Proving the ground-state spin of a ligand-bridged pair of spin-1 ions, with a hole as the crystal field varies

The cluster has five orbitals and five electrons, with model parameters in eV:
- ions A and B: orbitals d₁ and d₂ at ε = −3; U = 3, J = 0.5
- ligand L: orbital p at ε = 0; no interaction
Each atom has Σ εᵢnᵢ + U Σ nᵢ↑nᵢ↓, plus Kanamori's (U − 5J/2)nᵢnⱼ − 2J Sᵢ·Sⱼ + J(c†ᵢ↑c†ᵢ↓cⱼ↓cⱼ↑ + h.c.) for each pair of its orbitals. The hopping −t Σσ (c†ᵢσ cⱼσ + h.c.) has t = 1 for A(d₁)–L(p) and B(d₁)–L(p).

Let H(λ) be this Hamiltonian with λ eV added to the levels of A(d₁) and B(d₁). E(S) is the finite model's lowest energy with five electrons and total spin S. Which spin is lowest at each point of 1 ≤ λ ≤ 3?

Lower bounds are rounded down (after a tiny safety margin that can shift even round values), intervals where the spin is proved are rounded inwards, and those that contain a crossing outwards. Percentages come from the printed intervals.

Values on a grid prove nothing in between, but each E is a minimum of functions linear in λ, and so is concave. It therefore lies above the chord through any two lower bounds, between their points, and below the straight line ⟨H(λ)⟩ of any one trial state, whose slope is that state's occupation of the raised orbitals. The lower bounds below come from verified Cholesky factorizations (the numbers of multiplets are 75 for S = 1/2 and 24 for S = 3/2; 0.06 s in all), and the lines from the lowest state at each point, rounded upwards.

λ | E(1/2) ≥ | line above E(1/2) | E(3/2) ≥ | line above E(3/2) | other spins ≥
1 | −8.7854 | −10.5161 + 1.7309λ | −8.9471 | −10.6885 + 1.7415λ | −7.0001
1.5 | −8.0793 | −9.1164 + 0.6915λ | −8.1025 | −10.5584 + 1.6374λ | −6.0001
1.525 | −8.0621 | −9.1051 + 0.684λ | −8.0616 | −10.5506 + 1.6322λ | −5.9501
3 | −7.3207 | −8.3877 + 0.3558λ | −5.8614 | −9.9598 + 1.3662λ | −3.0001

The lines above E(1/2) from λ = 1.525 and 3 meet at λ ≈ 2.18586, at a height of −7.6100. The nearest rival chord, under E(3/2), is at −7.0758 there and clears both ends too, so S = 1/2 on that whole interval. Between λ = 1 and 1.5, the chord under E(1/2) minus the line −10.6885 + 1.7415λ above E(3/2) goes from 0.1616 to −0.00305, which gives S = 3/2 from 1 up to 1.490. The points were chosen one at a time, each near the middle of a long stretch that was still open. Using every interval's chords and the lines from its two ends, they decide this much:

point added | proved | share of the range left open
1 and 3 | S = 3/2 on (1, 1.16); S = 1/2 on (1.78, 3) | 31%
1.5 | S = 3/2 on (1, 1.52); S = 1/2 on (1.53, 3) | 0.50%
1.525 | S = 3/2 on (1, 1.52435); S = 1/2 on (1.52458, 3) | 0.012%

The quartet and the doublet cross somewhere in 1.52435 ≤ λ ≤ 1.52458. At λ = 1.525 their lines' slopes are 1.6322 and 0.684, so raising λ favours the doublet.